Nucleation of superconductivity in a film in a reversing magnetic field

The linearized Ginzburg–Landau operator H = −∂²/∂x² + (−i∂/∂y − A(x))² + V(x) acts in the continuum strip, with ψ = 0 at x = 0 and ∂ψ/∂x = −½ψ at x = 2.5. The field B = A′ is 1 for 0 < x < 1 and −1 for 1 < x < 2.5, and A(0) = 0. V is −0.5 for 0 < x < 1, and otherwise 0. Enclose E, the bottom of the spectrum.

Bounds are rounded outwards (lower ones down, upper ones up), and the least values of G and the parabolas' minima are rounded down. Gaps come from the printed numbers.

Here A = x and −x + 2 in turn. For ψ = e^(iky)f(x), the potential for f is (A − k)² + V, with lowest level E(k).

From above, take f = 4x − x² on 0 < x < 2.5.
x | ∫f² | ∫f′² | ∫Af² | ∫A²f²
0 to 1 | 53/15 | 28/3 | 77/30 | 211/105
1 to 2.5 | 3393/160 | 3/2 | 549/128 | 20133/4480
The best k is ⟨A⟩ ≈ 0.2771, with energy 0.4379 + 0.2629 − 0.0768 + 0.2128 (the last from V and the boundary), so E ≤ 0.837.

At k = 0.3, for any continuous F, expanding ∫(f′ + Ff)² ≥ 0 bounds E(k) by the least of G = F′ − F² + (A − 0.3)² + V.
x | F | G | least
0 to 0.25 | −2 + 4.72x | 0.31 + 18.28x − 21.2784x² | 0.310
0.25 to 0.5 | −1.19 + 1.48x | −0.3461 + 2.9224x − 1.1904x² | 0.310
0.5 to 0.75 | −0.95 + x | −0.3125 + 1.3x | 0.337
0.75 to 1 | −0.71 + 0.68x | −0.2341 + 0.3656x + 0.5376x² | 0.342
1 to 1.25 | −0.15 + 0.12x | 2.9875 − 3.364x + 0.9856x² | 0.322
1.25 to 1.5 | −0.35 + 0.28x | 3.0475 − 3.204x + 0.9216x² | 0.315
1.5 to 1.75 | −0.47 + 0.36x | 3.0291 − 3.0616x + 0.8704x² | 0.336
1.75 to 2 | −0.47 + 0.36x | 3.0291 − 3.0616x + 0.8704x² | 0.336
2 to 2.25 | −0.39 + 0.32x | 3.0579 − 3.1504x + 0.8976x² | 0.347
2.25 to 2.5 | 0.06 + 0.12x | 3.0064 − 3.4144x + 0.9856x² | 0.313
The boundary term has the right sign, as F(2.5) = 0.36 ≤ 0.5, so E(0.3) ≥ 0.310, against an uncertified estimate of 0.816.

A ranges from −0.5 to 1, and beyond those k the potential only rises. In between, E(k) − k² is a minimum of functions linear in k, so it's concave and lies above its chords. Fine step potentials bound E(k) at each node:
k | E(k) ≥ | parabola below E back to the last node (rounded) | its minimum
−0.5 | 1.368 | – | –
0.1 | 0.856 | k² − 0.4533k + 0.8913 | 0.856 at 0.1
0.3 | 0.815 | k² − 0.6050k + 0.9065 | 0.815 at 0.3
0.4 | 0.819 | k² − 0.6600k + 0.9230 | 0.814 at 0.33
1 | 1.187 | k² − 0.7867k + 0.9737 | 0.819 at 0.4
The weakest stretch, 0.3 to 0.4, gives E ≥ 0.814.

Finite elements at k = 0.326 give E ≤ 0.815194. Adding nodes where the bound is weakest, with each E(k) bounded to five places:
nodes | weakest k | lower | gap/max abs(B) | seconds
2 | 0.31 | 0.71 | 0.11 | 0.04
4 | 0.25 | 0.8127 | 0.0025 | 0.07
6 | 0.32 | 0.815119 | 7.5e-5 | 0.1
With 6 nodes, the parabolas stay above the unrounded upper bound outside [0.3, 0.4], so any minimizing k lies there.

At k = 0.326, ⟨x⟩ ≈ 1.59, ⟨(A − k)²⟩ ≈ 0.177 and E″ ≈ 1.6, and the regions hold 0.1620 and 0.8380 of the state (uncertified).